The best order of 6 unequal line charges in a linear harmonic trap

6 classical particles move on the x axis: 2 of kind A (charge q = 1, trap energy 0.5x²), 1 of kind B (charge q = 1, trap energy 0.5x² − 0.1x), 2 of kind C (charge q = 1, trap energy 0.5x² − 0.2x) and 1 of kind D (charge q = 4, trap energy 2x² − 0.4x). A pair at distance r adds −qq′ ln r. Find the order in the ground state, and enclose its energy E₀.

Bounds, including the cost of other orders, are rounded outwards (lower ones down, upper ones up), and the closest rival's energy down and its slack up. Percentages come from the printed bounds.

In a fixed order each pair energy is convex in x′ − x, so it lies above its tangent at trial positions, a constant force qq′/r. The particles then decouple. With G the net force on one from the others and the linear term, minimizing kx²/2 − Gx, where k = q, gives E ≥ E_trial − Σ (kx − G)²/(2k) for that whole order. Take AABDCC at −3.06, −2.09, −1.19, 0.45, 2.21, 3.22. For each later particle, a row gives the distance, the pair energy and the force on that particle.
A₁ | 0.97, 0.03046, 1.031 | 1.87, −0.62594, 0.535 | 3.51, −5.02246, 1.14 | 5.27, −1.66203, 0.19 | 6.28, −1.83737, 0.159
A₂ | 0.9, 0.10536, 1.111 | 2.54, −3.72866, 1.575 | 4.3, −1.45862, 0.233 | 5.31, −1.66959, 0.188
B₃ | 1.64, −1.97878, 2.439 | 3.4, −1.22378, 0.294 | 4.41, −1.48387, 0.227
D₄ | 1.76, −2.26126, 2.273 | 2.77, −4.07539, 1.444
C₅ | 1.01, −0.00995, 0.99
particle | G | kx | slack
A₁ | −3.055 | −3.06 | 1.3×10⁻⁵
A₂ | −2.076 | −2.09 | 9.8×10⁻⁵
B₃ | −1.214 | −1.19 | 0.00029
D₄ | 1.837 | 1.8 | 0.00017
C₅ | 2.2 | 2.21 | 5.0×10⁻⁵
C₆ | 3.208 | 3.22 | 7.2×10⁻⁵
The rows' pair energies sum to −9.11734 − 6.75151 − 4.68643 − 6.33665 − 0.00995, and the trap adds 14.45815. The minimum for AABDCC is therefore in [−12.44443, −12.44372].

trial for AABDCC | lower | upper | gap/(Σ_pairs qq′)
equal spacing 1.3 from −3.35, matched to the equilibrium | −14.7 | −11.6 | 10%
equilibrium rounded to 0.1 | −12.467 | −12.430 | 0.12%
equilibrium rounded to 0.01 | −12.44443 | −12.44372 | 0.0024%
equilibrium rounded to 0.001 | −12.4439173 | −12.4439114 | 2.0×10⁻⁵%
Here Σ_pairs qq′ = 30.

The closest rival, AADCBC, taken at −3.01, −2.01, −0.25, 1.41, 2.27, 3.25, has the unbalanced forces −0.015, 0.021, −0.018, 0.012, −0.017, 0.007, so it can't go below its energy less its slack, −12.3564 − 0.0007 = −12.3571. Certifying all 180 orders at their equilibria, in interval arithmetic, took 0.3 s. The table has the lowest 14 and the highest two.
rank | order | spacings | E, at least
1 | AABDCC | 0.97, 0.89, 1.65, 1.75, 1.01 | −12.4439133
2 | AADBCC | 1.01, 1.75, 1.65, 0.89, 0.97 | −12.4439133
3 | AADCBC | 1.01, 1.75, 1.66, 0.86, 0.98 | −12.3566
4 | ABADCC | 0.98, 0.86, 1.66, 1.75, 1.01 | −12.3566
5 | AADCCB | 1.01, 1.75, 1.67, 0.87, 0.94 | −12.261
6 | BAADCC | 0.94, 0.87, 1.67, 1.75, 1.01 | −12.261
7 | AACDBC | 0.97, 0.91, 1.62, 1.72, 1.03 | −12.107
8 | ABDACC | 1.03, 1.72, 1.62, 0.91, 0.97 | −12.107
9 | AACDCB | 0.97, 0.91, 1.62, 1.74, 0.98 | −12.007
10 | BADACC | 0.98, 1.74, 1.62, 0.91, 0.97 | −12.007
11 | AABCDC | 0.96, 0.86, 0.83, 1.59, 1.95 | −11.998
12 | ADABCC | 1.95, 1.59, 0.83, 0.86, 0.96 | −11.998
13 | ABDCAC | 1.03, 1.72, 1.65, 0.83, 1.00 | −11.933
14 | ACADBC | 1.00, 0.83, 1.65, 1.72, 1.03 | −11.933
179 | CCBAAD | 0.92, 0.79, 0.75, 0.78, 1.65 | −10.30
180 | DCCBAA | 1.65, 0.78, 0.75, 0.79, 0.92 | −10.30
The first equilibrium's energy is at most −12.4439132. So −12.4439133 ≤ E₀ ≤ −12.4439132, and the ground state is among AABDCC and AADBCC, which tie to 10⁻⁹. Any other order costs at least 0.087 more, about 0.29% of Σ_pairs qq′.